One electron in He₄H⁸⁺, with neighbouring nuclei 0.8 bohr apart

Nuclei of charges 2, 2, 1, 2 and 2 are fixed in that order on a line, 0.8 bohr apart. In atomic units and in the continuum, an electron has h = −∇²/2 − Σ Zₖ/rₖ. Bound its lowest level E.

Final and intermediate bounds are rounded outwards (lower ones down, upper ones up), with their coefficients rounded in the safe direction. Gaps come from the printed bounds.

1. The united atom. With kinetic shares 2/9, 2/9, 1/9, 2/9, 2/9, h is an average of atoms of charge 9, so E ≥ −9²/2 = −40.5.

2. One function on each nucleus. With K = (κ² − ∇²)/2, each 1/rₖ is K/κ on e^(−κrₖ) and at most K/(2κ) on its K-orthogonal complement (Coulomb Sturmians). In K's inner product their normalized overlap is S = (1 + κd)e^(−κd) at distance d. So h's nth level is at least −κ²/2 if Σ Zₖ + λₙ ≤ 2κ, where λₙ is the nth largest eigenvalue of SₖₗZₗ.
At κ = 5.57, S is at most 0.0634 (d = 0.8), 0.0014 (d = 1.6), 0.0001 (d = 2.4) and 0.0001 (d = 3.2), and λ₁ is at most the largest row sum with the weights 0.94, 1, 0.23, 1, 0.94:
nuclei 1 and 5: 2 + (2·0.0634 + 0.23·0.0014 + 2·0.0001 + 1.88·0.0001)/0.94 ≤ 2.136
nuclei 2 and 4: 2 + 2.11·0.0634 + 2·0.0014 + 1.88·0.0001 ≤ 2.137
nucleus 3: 1 + (4·0.0634 + 3.76·0.0014)/0.23 ≤ 2.126
As 9 + 2.137 ≤ 2·5.57, E ≥ −5.57²/2 ≥ −15.513.

3. A ball around each nucleus. For any vector field F, −∇² ≥ div F − F². Take F outward, of size Z(1 − x²) with x = r/a, in disjoint balls of radius a, and zero outside. In a ball that leaves the potential −W, with W ≤ Z²(1 − x²)²/2 + 2Zx/a + Σ Zₖ/(dₖ − ax), summed over the other nuclei at distances dₖ. That sum is convex, so it lies below its chord. The resulting quartic is convex for x ≥ 0.6, and below that x² − x⁴/2 ≥ 0.82x². Outside the balls the attraction is harmonic, so it peaks on a surface, where it's below W. Hence E ≥ −max W.
Nuclei 1 and 5, a = 0.4: the chord runs from 2/0.8 + 1/1.6 + 2/2.4 + 2/3.2 ≤ 4.584 to 2/0.4 + 1/1.2 + 2/2 + 2/2.8 ≤ 7.548, so
W ≤ 6.584 + 12.97x − 4x² + 2x⁴ ≤ max(6.584 + 0.6·12.97 − 0.36·3.28, 17.554) = 17.554.
Nuclei 2 and 4, a = 0.4: the chord runs from 3/0.8 + 2/1.6 + 2/2.4 ≤ 5.834 to 3/0.4 + 2/1.2 + 2/2 ≤ 10.17, so
W ≤ 7.834 + 14.34x − 4x² + 2x⁴ ≤ max(7.834 + 0.6·14.34 − 0.36·3.28, 20.174) = 20.174.
Nucleus 3, a = 0.4: the chord runs from 4/0.8 + 4/1.6 = 7.5 to 4/0.4 + 4/1.2 ≤ 13.34, so
W ≤ 8 + 10.84x − x² + x⁴/2 ≤ max(8 + 0.6·10.84 − 0.36·0.82, 18.34) = 18.34.
So E ≥ −20.174.

4. A trial state. Put (2 + s)e^(−s) at nucleus 2, with s = 3.2r. Its kinetic energy is (7/26)·3.2², and its potential is 3.2·v(s), with v = 1/s − (1/s + 33/26 + 7s/13 + s²/13)e^(−2s).
Charge 2 at the centre: v = 19/26.
Charge 3 at distance 0.8: s = 2.56 and v ≥ 0.36945.
Charge 2 at distance 1.6: s = 5.12 and v ≥ 0.19508.
Charge 2 at distance 2.4: s = 7.68 and v ≥ 0.13020.
So E ≤ (7/26)·3.2² − 3.2·(2·(19/26) + 3·0.36945 + 2·0.19508 + 2·0.13020) ≤ −7.548.

Result: −15.513 ≤ E ≤ −7.548. Relative to the trial state's total binding, 7.548, the gaps are 437% (united atom), 106% (Sturmians) and 167% (balls). A Gaussian basis gives −8.006 (uncertified), 7.507 above the lower bound and 0.458 below the upper. The nuclei repel by 12/0.8 + 8/1.6 + 8/2.4 + 4/3.2 ≥ 24.583, so the total is at least 9.07, above the −2 of separated nuclei.

Second case. Nuclei of charges 2, 2, 1, 2 and 2 are fixed in that order on a line, 2 bohr apart.

1. The united atom. As in the last case.

2. One function on each nucleus.
At κ = 5.51, S is at most 0.0002 (d = 2), 0.0001 (d = 4), 0.0001 (d = 6) and 0.0001 (d = 8), and λ₁ is at most the largest row sum with the weights 1, 1, 0.01, 1, 1:
nuclei 1 and 5: 2 + 2·0.0002 + 0.01·0.0001 + 2·0.0001 + 2·0.0001 ≤ 2.001
nuclei 2 and 4: 2 + 2.01·0.0002 + 2·0.0001 + 2·0.0001 ≤ 2.001
nucleus 3: 1 + (4·0.0002 + 4·0.0001)/0.01 = 1.12
As 9 + 2.001 ≤ 2·5.51, E ≥ −5.51²/2 ≥ −15.181.

3. A ball around each nucleus.
Nuclei 1 and 5, a = 1: the chord runs from 2/2 + 1/4 + 2/6 + 2/8 ≤ 1.834 to 2 + 1/3 + 2/5 + 2/7 ≤ 3.020, so
W ≤ 3.834 + 5.186x − 4x² + 2x⁴ ≤ max(3.834 + 0.6·5.186 − 0.36·3.28, 7.02) = 7.02.
Nuclei 2 and 4, a = 1: the chord runs from 3/2 + 2/4 + 2/6 ≤ 2.334 to 3 + 2/3 + 2/5 ≤ 4.067, so
W ≤ 4.334 + 5.733x − 4x² + 2x⁴ ≤ max(4.334 + 0.6·5.733 − 0.36·3.28, 8.067) = 8.067.
Nucleus 3, a = 1: the chord runs from 4/2 + 4/4 = 3 to 4 + 4/3 ≤ 5.334, so
W ≤ 3.5 + 4.334x − x² + x⁴/2 ≤ max(3.5 + 0.6·4.334 − 0.36·0.82, 7.334) = 7.334.
So E ≥ −8.067.

4. A trial state. Put e^(−s) at nucleus 2, with s = 2r. Its kinetic energy is (1/2)·2², and its potential is 2·v(s), with v = 1/s − (1/s + 1)e^(−2s).
Charge 2 at the centre: v = 1.
Charge 3 at distance 2: s = 4 and v ≥ 0.24958.
Charge 2 at distance 4: s = 8 and v ≥ 0.12499.
Charge 2 at distance 6: s = 12 and v ≥ 0.083333.
So E ≤ (1/2)·2² − 2·(2 + 3·0.24958 + 2·0.12499 + 2·0.083333) ≤ −4.330.

Result: −8.067 ≤ E ≤ −4.330. Relative to the trial state's total binding, 4.330, the gaps are 835% (united atom), 251% (Sturmians) and 86.3% (balls). The nuclei repel by 12/2 + 8/4 + 8/6 + 4/8 ≥ 9.833, so the total is at least 1.766, above the −2 of separated nuclei.

Third case. Nuclei of charges 2, 2, 1, 2 and 2 are fixed in that order on a line, 3 bohr apart.

1. The united atom. As in the last case.

2. A ball around each nucleus.
Nuclei 1 and 5, a = 1.5: the chord runs from 2/3 + 1/6 + 2/9 + 2/12 ≤ 1.223 to 2/1.5 + 1/4.5 + 2/7.5 + 2/10.5 ≤ 2.013, so
W ≤ 3.223 + 3.457x − 4x² + 2x⁴ ≤ max(3.223 + 3.457²/(4·3.28), 4.68) = 4.68.
Nuclei 2 and 4, a = 1.5: the chord runs from 3/3 + 2/6 + 2/9 ≤ 1.556 to 3/1.5 + 2/4.5 + 2/7.5 ≤ 2.712, so
W ≤ 3.556 + 3.823x − 4x² + 2x⁴ ≤ max(3.556 + 3.823²/(4·3.28), 5.379) = 5.379.
Nucleus 3, a = 1.5: the chord runs from 4/3 + 4/6 = 2 to 4/1.5 + 4/4.5 ≤ 3.556, so
W ≤ 2.5 + 2.890x − x² + x⁴/2 ≤ max(2.5 + 0.6·2.890 − 0.36·0.82, 4.89) = 4.89.
So E ≥ −5.379.

3. A trial state. Put e^(−s) at nucleus 2, with s = 2r. Its kinetic energy is (1/2)·2², and its potential is 2·v(s), with v = 1/s − (1/s + 1)e^(−2s).
Charge 2 at the centre: v = 1.
Charge 3 at distance 3: s = 6 and v ≥ 0.16665.
Charge 2 at distance 6: s = 12 and v ≥ 0.083333.
Charge 2 at distance 9: s = 18 and v ≥ 0.055555.
So E ≤ (1/2)·2² − 2·(2 + 3·0.16665 + 2·0.083333 + 2·0.055555) ≤ −3.555.

Result: −5.379 ≤ E ≤ −3.555. Relative to the trial state's total binding, 3.555, the gaps are 1039% (united atom) and 51.3% (balls). The nuclei repel by 12/3 + 8/6 + 8/9 + 4/12 ≥ 6.555, so the total is at least 1.176, above the −2 of separated nuclei.